A moment bootstrap for the t–J model on the simple cubic lattice at n = 4/5

Spin-½ electrons move on an infinite three-dimensional lattice, and the operators c are projected so that no site is doubly occupied. The bond vectors, in the lattice basis, are (1,0,0), (0,1,0), (0,0,1). Each site has six bonds.

  H = Σ_bonds [−t T_ij + J(S_i·S_j − (1/4) n_i n_j)],

with T_ij = Σ_σ (c†_iσ c_jσ + h.c.), n_i = n_i↑ + n_i↓ and S_i the spin at i. Here t = 1 and J = 0.3. There are n = 4/5 electrons per site, and e is the ground-state energy per site. Which families of operators raise the lower bound on e most?

Bounds on e are rounded outwards (lower ones down, upper ones up), and a tiny safety margin can shift even round values. Gaps and percentages come from the rounded bounds.

For any operators O_a, the matrix ⟨O_a† O_b⟩ is positive semidefinite. The expectation values (moments) of a ground state averaged over the symmetries of H obey this. So the least energy of all symmetric moments that do, and that have the given density, is a lower bound, which a sum of squares certifies. Sites are named by position, so 100 is the site at (1,0,0). The equation of motion
  [c↑(111), H] = −[c↑(011) + c↑(101) + c↑(110) + c↑(112) + c↑(121) + c↑(211)] − 0.075 [n(011) + n(101) + n(110) + n(112) + n(121) + n(211)] c↑(111) + 0.15([S(011) + S(101) + S(110) + S(112) + S(121) + S(211)]·σ c(111))↑ + 0.5 n(111) [c↑(011) + c↑(101) + c↑(110) + c↑(112) + c↑(121) + c↑(211)] − (S(111)·σ [c(011) + c(101) + c(110) + c(112) + c(121) + c(211)])↑
suggests which O to try, with σ the Pauli matrices.

Positive density matrices on single bonds, kept throughout, give e ≥ −1.7401. At that optimum the amplitudes g = ⟨c†_i↑ c_j↑⟩ around a site have Σg² = 6 × 0.100² ≈ 0.060, within Pauli's limit ⟨n↑⟩(1 − ⟨n↑⟩) = 0.400 × 0.600 ≈ 0.240. Operators are taken from windows: those of radius 0 to 2, counted in bonds, around the sites 000 001 010 hold 3, 16 and 47 sites. Taking as O every c_i and c†_i in the largest window gives −1.7195. That optimum has Σg² = 6 × 0.098² ≈ 0.058. The site is empty, spin up or spin down with probabilities 0.200, 0.400 and 0.400, and Cauchy–Schwarz limits Σg² to 0.200 × 0.400 ≈ 0.080.

Upper bounds come from trial states. Uncorrelated sites, filled at random, have energy −0.144. A Fermi sea with one fixed spin direction on each site (a net spin of 0.40 per site) gives e ≤ −0.6869. Separate rods holding 2/3 of the bonds, in matrix-product states of bond dimension 120, give e ≤ −0.7550. A gap is the distance from a lower bound to −0.7550, relative to the energy −0.144 + 0.7550 = 0.6110 gained over the uncorrelated sites.

Each round now tries every remaining family and keeps the best. One-site operators fill the window of radius 2, and the others that of radius 1, which has 22 bonds. Here a pair i, j is a bond; a triple i, j, k is any three connected sites; ñ_i = n_i − 2/3. Adjoints and all spin components are included. The 5-site ρ is the density matrix of the sites 000 001 010 011 100. Trials above a size limit were skipped. Each entry is the rise of the rounded lower bound, in percent of the distance 0.9645 from −1.7195 to the upper bound, and 0 stands for anything under 0.05.
family | new moments at first | round 1 | round 2 | round 3 | round 4
{n_i, S_i, c†_i c_j} | 139 | 25.8 | 0 | 0 | 0
c_i c_j | 32 | 0 | 0.5 | 0 | 0
ñ_i c_j | 86 | 15.3 | 0.9 | kept | kept
S_i c_j | 129 | 61.2 | kept | kept | kept
S_i S_j | 45 | 16.2 | 0 | 0 | 0
ñ_i ñ_j c_k | 1006 | 4.8 | not tried | not tried | not tried
c_i c_j c_k | 542 | 0 | 0 | 1.1 | 0.3
5-site ρ | 240 | 47.5 | 0.7 | 1.3 | kept
Once ñ_i c_j is in, the gain from c_i c_j c_k grows from 0% to 1.1%. Most of what 5-site ρ offered in round 1 is also supplied by S_i c_j. Most of what {n_i, S_i, c†_i c_j} offered in round 1 is also supplied by S_i c_j.

In the ladder each row adds to those above it. The last columns are some uncertified means at one optimum. Sums and limits use their unrounded values.
added | moments | largest matrix | seconds for this solve alone | lower bound | gap | T_ij | S_i·S_j | n_i n_j | Σg² | its Cauchy–Schwarz limit
bonds only | 4 | 2 | <0.1 | −1.7401 | 161% | 0.400 | −0.450 | 0.600 | 0.060 | 0.080
c_i | 24 | 47 | <0.1 | −1.7195 | 158% | 0.392 | −0.453 | 0.604 | 0.058 | 0.080
S_i c_j | 153 | 91 | 0.4 | −1.1288 | 61% | 0.270 | −0.201 | 0.612 | 0.027 | 0.080
ñ_i c_j | 301 | 135 | 1 | −1.1203 | 60% | 0.266 | −0.203 | 0.622 | 0.027 | 0.080
5-site ρ | 508 | 135 | 1 | −1.1076 | 58% | 0.269 | −0.179 | 0.624 | 0.027 | 0.080
c_i c_j c_k | 982 | 135 | 5 | −1.1049 | 57% | 0.270 | −0.171 | 0.624 | 0.027 | 0.080
A spin with six neighbours has Σ_j S_i·S_j ≥ −2. In the row 'c_i', a site holds a spin with probability 0.800, which allows −1.600, yet the sum is −2.718. The later rows respect this to 0.01.

From the bound −1.1049 after round 4, leaving out c_i costs 0.1551; S_i c_j costs 0.1491; ñ_i c_j costs 0.0170; 5-site ρ costs 0.0051; c_i c_j c_k costs 0.0027.

The gap 0.3499 of the best bound splits among the terms of H by the difference of their uncertified means:
term | coefficient per site | mean in the bound | in the best trial state | part of the gap
T_ij | −3 | 0.27025 | 0.17679 | 0.280
S_i·S_j | 0.9 | −0.17086 | −0.09241 | 0.071
n_i n_j | −0.225 | 0.62355 | 0.62895 | −0.001

Result: −1.1049 ≤ e ≤ −0.7550, a gap of 57%. The best mean-field energy found, −0.6869, is too high by 0.0681 to 0.4180.